The 4dσ level of SiF²²⁺ at R = 2.5 bohr

An electron in ℝ³ has H = −½Δ − 14/r_A − 9/r_B in atomic units, with A and B fixed 2.5 apart. In ξ = (r_A+r_B)/2.5 and η = (r_B−r_A)/2.5, 4dσ has axial angular momentum m = 0, one node in ξ and 2 nodes in η. We enclose the 4dσ eigenvalue E.

Bounds are rounded outwards (lower ones down, upper ones up). Gaps and percentages come from the printed numbers, unless stated otherwise.

At R = 0 the level is the 4d state of charge 23, at −529/32. 2sσ, 3pσ and 4dσ never cross, so at large R they end at −49/2 (n = 2 on A), −98/9 (n = 3 on A) and −81/8 (n = 2 on B), 4dσ with parabolic numbers n₁ = 1, n₂ = 0. The multipole series −81/8 − 14/R + 14/(3R²) − 28/(27R³) estimates −15.04, without proof.

With E = −(8/25)p², 2r_Ar_B(H−E) splits into
X = −∂(ξ²−1)∂ + p²(ξ²−1) − 57.5ξ on ξ > 1 and Y = −∂(1−η²)∂ + p²(1−η²) − 12.5η on |η| < 1.
Let α be X's second eigenvalue, and β Y's third. Both grow with p, and they cancel at the p of 4dσ. So any p and λ with α ≥ λ ≥ −β prove E ≥ −(8/25)p², and the reverse inequalities prove the reverse.

For a lower bound take p = 6.75 and λ = −25.3, and put ν = 57.5/2p = 115/27 and x = 13.5(ξ−1). Expand in Laguerre functions, f = e^(−x/2) Σ cₖLₖ(x). X is the diagonal 27(k+1/2) − ν(ν−1) − 57.5, plus D†D with D = x d/dx + x/2 − 88/27. D†D is a sum of squares that link neighbouring k. Dropping the squares that reach k ≥ 3 can only lower X + 25.3. It leaves a diagonal tail ≥ 48.4 and this form, exact in the proof and rounded here:
−32.58c₀² − 5.582c₁² + 21.42c₂² + (3.259c₀ + c₁)² + (2.259c₁ + 2c₂)².
Gaussian elimination, here and below on the exact form, gives the pivots −22.0 (c₀), 1.01 (c₁), 5.12 (c₂). Each negative one counts an eigenvalue under λ, and with one negative pivot, α ≥ −25.3.

On series Σ (2l+1)uₗPₗ(η) of Legendre polynomials, Y − 25.3 has the form Σ [(2l+1)(l²+l−37.8)uₗ² + 12.5(l+1)(uₗ−uₗ₊₁)² + 45.5625(l+1)(l+2)(uₗ−uₗ₊₂)²/(2l+3)]. Dropping the squares that reach l ≥ 10 leaves a tail ≥ 72.2 and this symmetric 10×10 band matrix:
l | diagonal | to l+1 | to l+2 | pivot
0 | 5.075 | −12.5 | −30.38 | 5.08
1 | −15.23 | −25 | −54.68 | −46.0
2 | 11.98 | −37.5 | −78.11 | 46.7
3 | 62.83 | −50 | −101.3 | −13.0
4 | 154.7 | −62.5 | −124.3 | 586
5 | 300.2 | −75 | −147.2 | 184
6 | 511.5 | −87.5 | −170.1 | 200
7 | 800.7 | −100 | −193.0 | 316
8 | 964 | −112.5 | – | 473
9 | 1297 | – | – | 970
With 2 negative pivots, β ≥ 25.3 and E ≥ −(8/25)(6.75)² ≥ −14.58.

For an upper bound keep every square, but set the coefficients with k ≥ 3 or l ≥ 10 to zero, which can only raise α and β. At p = 6.7, λ = −25.4 and ν = 575/134, X + 25.4 gives
−32.82c₀² − 6.022c₁² + 20.78c₂² + (3.291c₀ + c₁)² + (2.291c₁ + 2c₂)² + (1.291c₂)²,
with pivots −22.0 (c₀), 0.719 (c₁), −2.74 (c₂), so α < −25.4. Y − 25.4 gives Σ [(2l+1)(l²+l−37.9)uₗ² + 12.5(l+1)(uₗ−uₗ₊₁)² + 44.89(l+1)(l+2)(uₗ−uₗ₊₂)²/(2l+3)]:
l | diagonal | to l+1 | to l+2 | pivot
0 | 4.527 | −12.5 | −29.93 | 4.53
1 | −16.33 | −25 | −53.87 | −50.8
2 | 9.881 | −37.5 | −76.95 | 39.9
3 | 59.82 | −50 | −99.76 | −30.0
4 | 150.8 | −62.5 | −122.4 | 321
5 | 295.4 | −75 | −145.0 | 159
6 | 505.8 | −87.5 | −167.6 | 146
7 | 794.2 | −100 | −190.1 | 80.8
8 | 1172 | −112.5 | – | −1355
9 | 1653 | – | – | 2155
With 3 negative pivots, β < 25.4 and E < −14.36.

Keeping N Laguerre and L Legendre terms, and tuning p, gives these bounds on E. The spreads are the distances between the two bounds on α, and on β, at the true p.
N | L | α spread | β spread | lower | upper | gap/(−E) | time
0 | 0 | – | – | −41.0 | none | – | 6 ms
3 | 4 | 0.05 | 24 | −21.5 | −11.7 | 68% | 9 ms
3 | 6 | 0.05 | 5 | −15.8 | −13.7 | 15% | 9 ms
3 | 8 | 0.05 | 1 | −14.87 | −14.36 | 3.5% | 8 ms
3 | 10 | 0.05 | 0.06 | −14.459 | −14.426 | 0.23% | 7 ms
4 | 12 | 1×10⁻⁵ | 0.0008 | −14.43047 | −14.43019 | 0.0019% | 9 ms
4 | 14 | 1×10⁻⁵ | 6×10⁻⁶ | −14.4302247 | −14.4302196 | 3.5×10⁻⁵% | 8 ms
5 | 16 | 1×10⁻⁸ | 2×10⁻⁸ | −14.430220320 | −14.430220308 | 8.3×10⁻⁸% | 8 ms
The first row, with no squares, solves 6p + 28.75/p − 826.5625/p² = 64. With long cuts but one whole group of squares omitted, the bound is −25.9 without p²(1−η²) (79% too low), −16.1 without D†D (12% too low) and −15.6 without 12.5(1−η) (8.1% too low). The estimate −15.04 was 4.2% too low.

Uncertified, the eigenfunctions of X and Y for 4dσ have ⟨ξ⟩ = 1.253, ⟨ξ²⟩ = 1.610, ⟨η⟩ = 0.742 and ⟨η²⟩ = 0.585. So ⟨1/r_A⟩ = (4/5)(1.253 + 0.742)/(1.610 − 0.585) = 1.56, ⟨1/r_B⟩ = (4/5)(1.253 − 0.742)/(1.610 − 0.585) = 0.399. Their unrounded values give ⟨−½Δ⟩ = 11.0 and, by the virial theorem, dE/dR = 1.4.

Going through the united atom's n = 4 shell, cuts that reach a gap of 0.01% before rounding give:
level | ξ, η nodes | p | N | L | E
4sσ | 3, 0 | 5.2 | 6 | 9 | [−8.5321, −8.5318]
4pσ | 2, 1 | 5.3 | 5 | 11 | [−9.1227, −9.1225]
4pπ | 2, 0 | 5.2 | 5 | 9 | [−8.7836, −8.7834]
4dσ | 1, 2 | 6.7 | 4 | 12 | [−14.431, −14.430]
4dπ | 1, 1 | 5.5 | 4 | 10 | [−9.6338, −9.6332]
4dδ | 1, 0 | 5.3 | 4 | 9 | [−9.1085, −9.1083]
4fσ | 0, 3 | 7.2 | 3 | 12 | [−16.793, −16.792]
4fπ | 0, 2 | 6.8 | 3 | 11 | [−14.968, −14.966]
4fδ | 0, 1 | 5.7 | 3 | 10 | [−10.456, −10.455]
4fφ | 0, 0 | 5.5 | 3 | 8 | [−9.5328, −9.5322]
This proves 4fσ < 4fπ < 4dσ < 4fδ < 4dπ < 4fφ < 4pσ < 4dδ < 4pπ < 4sσ.